Ground state of 6 logarithmic charges on the interval (−2, 3) beside 3 fixed charges

6 classical unit charges move on the interval (−2, 3), with the pair energy −ln|x − x′|. Each also has the energy U(x) = −(1/2) ln|x + 2| − 2 ln|x| − 2 ln|x − 3|, from a charge 1/2 fixed at −2, a charge 2 fixed at 0 and a charge 2 fixed at 3. Find the lowest energy E₀, and how many charges lie on each side of 0.

Bounds, including the cost of any other n, are rounded outwards (lower ones down, upper ones up). Gaps come from the printed bounds.

With the order fixed, and the number n of charges left of 0, every term is convex, so the energy lies above its tangent plane and a stationary point is that sector's minimum. Following Stieltjes, let y = Π(x − x_i). The force on x_i from the other mobile charges is y″/(2y′), and must equal U′ = −(1/2)/(x + 2) − 2/x − 2/(x − 3). So (x³ − x² − 6x)y″ + (9x² + x − 24)y′ vanishes at all 6 zeros of y, and is a multiple of y. The leading power fixes the factor as 84x + λ, with λ still free.

Moving 84xy to the left leaves a tridiagonal eigenvalue problem for λ:
1 ↦ −84x
x ↦ −75x² + x − 24
x² ↦ −64x³ − 60x
x³ ↦ −51x⁴ − 3x³ − 108x²
x⁴ ↦ −36x⁵ − 8x⁴ − 168x³
x⁵ ↦ −19x⁶ − 15x⁵ − 240x⁴
x⁶ ↦ −24x⁶ − 324x⁵
The leading minors of λ minus this matrix, by the three-term recursion, are
λ
λ² − λ − 2016
λ³ − λ² − 6516λ
λ⁴ + 2λ³ − 13431λ² − 12636λ + 13934592
λ⁵ + 10λ⁴ − 21983λ³ − 111516λ² + 69662592λ + 111476736
λ⁶ + 25λ⁵ − 30473λ⁴ − 458541λ³ + 184033692λ² + 1265590656λ − 118722723840
λ⁷ + 49λ⁶ − 36029λ⁵ − 1251453λ⁴ + 308356056λ³ + 6368891760λ² − 517191464448λ − 3535596158976

The last has 7 real roots. Each gives a y with a different n, as isolating its zeros in interval arithmetic shows, so every sector is covered. Σx and E use the unrounded zeros.
λ | Σx | zeros | n | E, at least
−165.462 | −7.445 | −1.959, −1.787, −1.499, −1.13, −0.726, −0.346 | 6 | −9.1024
−106.484 | −4.341 | −1.95, −1.743, −1.398, −0.958, −0.489, 2.197 | 5 | −17.4326
−54.237 | −1.591 | −1.939, −1.686, −1.262, −0.717, 1.618, 2.395 | 4 | −22.0692
−6.484 | 0.922 | −1.923, −1.604, −1.051, 1.12, 1.88, 2.5 | 3 | −23.457273
41.084 | 3.425 | −1.897, −1.453, 0.745, 1.414, 2.045, 2.572 | 2 | −21.7353
92.591 | 6.136 | −1.836, 0.503, 1.045, 1.624, 2.172, 2.628 | 1 | −16.6752
149.992 | 9.157 | 0.355, 0.78, 1.277, 1.794, 2.276, 2.675 | 0 | −7.6864
Each sector attains its E, so −23.457273 ≤ E₀ ≤ −23.457272, with n = 3. Any other n costs at least 1.3 more. For n = 3, y ≈ x⁶ − 0.9219x⁵ − 8.782x⁴ + 4.599x³ + 23.30x² − 4.608x − 17.06.

Cluster bounds, for comparison. Averaging over all subsets of m charges, E is 30/(m(m − 1)) times the mean energy of a subset in the weaker field tU, with t = (m − 1)/5. The same equation gives a subset's minimum. The last column is the gap per pair, relative to the unit coupling.
m | t | best positions | minimum | factor | lower bound | gap
2 | 1/5 | −1.82, 2.138 | −2.45947 | 15 | −36.893 | 90%
3 | 2/5 | −1.897, −1, 2.179 | −5.64185 | 5 | −28.210 | 32%
4 | 3/5 | −1.898, −1.239, 1.349, 2.406 | −10.61595 | 5/2 | −26.540 | 21%
5 | 4/5 | −1.925, −1.546, −0.903, 1.513, 2.401 | −16.15237 | 3/2 | −24.229 | 5.1%